Three bosons on a ring with a barrier

Three bosons (ħ = m = 1) move in the continuum on a ring of circumference 6, with −3 ≤ x ≤ 3, in the potential v(x) = 0.5χ[−0.25, 0.25], where χ is 1 on its interval and 0 elsewhere. They have the softened dipolar repulsion w(r) = 1/(r² + 1)^(3/2) along the chord r = (6/π)|sin(πΔx/6)|. E is the lowest level without flux. What does a flux Φ of half a quantum do?

Bounds, including those on w and one-particle levels, are rounded outwards (lower ones down, upper ones up). Tabulated gaps come from the printed numbers.

The lowest one-particle levels are:
Φ | orbital | free wavenumber | energy to first order in v | certified at least
0 | 1 | 0 | 0 + 0.042 | 0.034
0 | 2, 3 | ±(1/3)π | 0.548 + 0.042 ± 0.040 | 0.550, 0.628
0 | 4, 5 | ±(2/3)π | 2.193 + 0.042 ± 0.034 | 2.200, 2.271
½ | 1, 2 | ±(1/6)π | 0.137 + 0.042 ± 0.041 | 0.137, 0.211
Dropping w gives E ≥ 3 × 0.034 = 0.102, and w ≥ w(6/π) ≥ 0.099 for each of three pairs raises that to 0.399.

A preliminary trial state gives E ≤ 1.04. Bazley's inequality w ≥ P[P(w + c)⁻¹P]⁻¹P − c holds for any projection P and shift c > 0. If P keeps the orbital products with energy under the cutoff 1.04 + 3c, all others stay at or above 1.04, and a finite matrix gives the bound. Projected singly, the pairs in the orbitals (1,1,1), even or odd under exchange, would trade means for harmonic means:
pair | number | ⟨w⟩ | 1/⟨1/(w + 0.2)⟩ − 0.2
(1,1) even | 3 | 0.357 | 0.247
First order is about 0.102 + 3 × 0.357 ≈ 1.173. The cutoff 1.64 keeps six states and gives 0.991. The best trial state's main configurations in the first eight orbitals have these uncertified weights.
orbitals | energy | in that matrix's lowest state | in the best trial state
(1,1,1) | 3 × 0.034 = 0.102 | 0.9252 | 0.9160
(1,2,2) | 0.034 + 2 × 0.550 = 1.134 | 0.0388 | 0.0409
(1,3,3) | 0.034 + 2 × 0.628 = 1.290 | 0.0264 | 0.0286
(1,1,3) | 2 × 0.034 + 0.628 = 0.696 | 0.0096 | 0.0113
(2,3,4) | 0.550 + 0.628 + 2.200 = 3.378 | left out | 0.0010
(1,4,4) | 0.034 + 2 × 2.200 = 4.434 | left out | 0.0005
(2,2,5) | 2 × 0.550 + 2.271 = 3.371 | left out | 0.0005
all others | – | under 0.0005 | 0.0012

Rayleigh–Ritz gives upper bounds, and gaps are relative to w's effect, 0.930.
c | cutoff | states | lower | upper | gap | time
0.2 | 1.64 | 6 | 0.991 | 1.044 | 5.7% | 80 ms
0.7 | 3.14 | 16 | 1.014 | 1.044 | 3.2% | 80 ms
2 | 7.04 | 47 | 1.0309 | 1.0328 | 0.20% | 90 ms
5 | 16.04 | 145 | 1.032151 | 1.032242 | 0.0098% | 0.12 s
10 | 31.04 | 364 | 1.0322102 | 1.0322170 | 0.00073% | 0.21 s
At the fixed cutoff 16.04, c = 0.25 gives 1.031568, c = 2.5 gives 1.032081, c = 5 gives 1.032151 and c = 5.5 gives only the omitted states' 16.04 − 3 × 5.5 = −0.46. Altogether 1.0322102 ≤ E ≤ 1.0322170. Even without w, the enclosures of the orbital energies would leave a gap of 4.6×10⁻⁶.

The same method encloses the other state.
state | bound without w | main orbitals and weight | lower | upper | minus E
lowest level at Φ = ½ | 0.411 | (1,2,2), 48% | 1.4204158 | 1.4204210 | [0.3881988, 0.3882108]
The flux raises the ground state by between 0.3881988 and 0.3882108.

Other repulsions give:
w | ground state at Φ = 0 | at Φ = ½ | shift
0.1/(r² + 1)^(3/2) | [0.20752, 0.20754] | [0.54130, 0.54131] | [0.33376, 0.33379]
0.25/(r² + 1)^(3/2) | [0.35846, 0.35847] | [0.71763, 0.71764] | [0.35916, 0.35918]
0.5/(r² + 1)^(3/2) | [0.59560, 0.59562] | [0.97473, 0.97475] | [0.37911, 0.37915]
1.5/(r² + 1)^(3/2) | [1.43567, 1.43569] | [1.82392, 1.82393] | [0.38823, 0.38826]